3 to 20 fermions held together by a Yukawa potential

N identical fermions move in the three-dimensional continuum at zero total momentum, with H = Σpᵢ²/2m + Σv(rᵢⱼ) over all pairs and v(r) = −exp(−0.2r)/r. Units are ħ = m = 1. All have the same spin. Bound the bottom E of the spectrum for N = 3, 6, 10 and 20.

Bounds are rounded outwards (lower ones down, upper ones up), with each boson energy in the summary rounded up. Gaps come from the printed numbers.

Pairs. At zero total momentum H is the sum over pairs of ap² + v with a = 2/N (Hall–Post), so an even pair is above that operator's lowest even level, and an odd pair above its lowest odd one (0 if there is none). Here every pair is odd.
Stars. H is also half the sum, over each choice of a central particle, of the others moving independently around it in ap² + v with a = 1/(N − 1) (Lévy-Leblond). They must fill its levels by Pauli's rule. Let Fₙ be the sum of the lowest n states; labels such as 1p count the levels within a partial wave. A spin state with n particles then contributes [(N − n)Fₙ + nFₙ₋₁]/2.
Upper bounds come from determinants of oscillator orbitals, the lowest being exp(−r²/2s), filled in the order x, y, z, xx, xy, xz, yy, …. With Q quanta, their internal kinetic energy is (Q + (3/2)(N − 1))/2s, and their potential energy is a sum of Talmi integrals Iₖ, the means of v in the densities r²ᵏ exp(−r²/2s). As v is concave in r², any tangent α + λr² lies above it, and that solvable problem bounds E from the same side (envelope theory).

N = 3. At a ≈ 0.6667 no odd level is bound, so E = 0 and nothing binds.

N = 6. At a = 1/3 the even and odd levels are at least −0.5685 and −0.0430. So E ≥ 15 × (−0.0430) ≥ −0.645. At a = 1/5 the lowest states are at or above −1.0615 (1s), −0.1537 (2s) and −0.1478 (1p ×3), so E ≥ 3 F₅ = 3 × (−1.6586) ≥ −4.976. The determinant has Q = 7 and ⟨H⟩ = 7.25/s + (29/2)I₁ − 5I₂ + (11/2)I₃. At s = 7.07, I₀, I₁, … ≈ −0.16303, −0.078374, −0.048944, −0.034104, so ⟨H⟩ ≈ 1.0255 − 1.0793 and E ≤ −0.053.

N = 10. At a = 1/5 the even and odd levels are at least −1.062 and −0.148. So E ≥ 45 × (−0.148) ≥ −6.66. At a = 1/9 the lowest states are at or above −2.057 (1s), −0.387 (2s), −0.384 (1p ×3), −0.100 (3s) and −0.097 (2p ×3), so E ≥ 5 F₉ = 5 × (−3.987) ≥ −19.94. The determinant has Q = 15 and ⟨H⟩ = 14.25/s + (165/4)I₁ − (45/2)I₂ + (105/4)I₃. At s = 2.24, I₀, I₁, … ≈ −0.3732, −0.2066, −0.1437, −0.1096, so ⟨H⟩ ≈ 6.362 − 8.166 and E ≤ −1.80.

N = 20. At a = 1/10 the even and odd levels are at least −2.306 and −0.444. So E ≥ 190 × (−0.444) ≥ −84.4. At a = 1/19 the lowest states are at or above −4.554 (1s), −1.000 (2s), −0.998 (1p ×3), −0.354 (3s), −0.352 (2p ×3), −0.349 (1d ×5), −0.141 (4s), −0.139 (3p ×3) and −0.136 (2d ×5), so E ≥ 10 F₁₉ = 10 × (−12.397) ≥ −124.0. The determinant has Q = 45 and ⟨H⟩ = 36.75/s + (5145/32)I₁ − (1455/8)I₂ + (4795/16)I₃ − (1575/8)I₄ + (3465/32)I₅. At s = 0.854, I₀, I₁, … ≈ −0.68978, −0.40984, −0.30066, −0.23974, −0.20004, −0.17178, so ⟨H⟩ ≈ 43.03 − 62.28 and E ≤ −19.2. The tangent at r = 3.56 has α ≈ −0.2558 and λ ≈ 0.009309, so E ≤ 190α + 73.5√(40λ) ≤ −3.7.

Summary, without the cases in which nothing binds. The first bound puts every pair in the even level. The gap is between the best lower bound and the upper one, relative to the size of the lower bound.
N | no Pauli rule | parity | stars | upper bound | gap
6 | −8.528 | −0.645 | −4.976 | −0.053 | 92% (parity)
10 | −47.79 | −6.66 | −19.94 | −1.80 | 73% (parity)
20 | −438.2 | −84.4 | −124.0 | −19.2 | 77% (parity)
Subtracting the energy of a Gaussian state of as many bosons proves that antisymmetry costs at least −0.645 + 6.828 = 6.183 for N = 6, −6.66 + 39.26 = 32.60 for N = 10 and −84.4 + 366.3 = 281.9 for N = 20.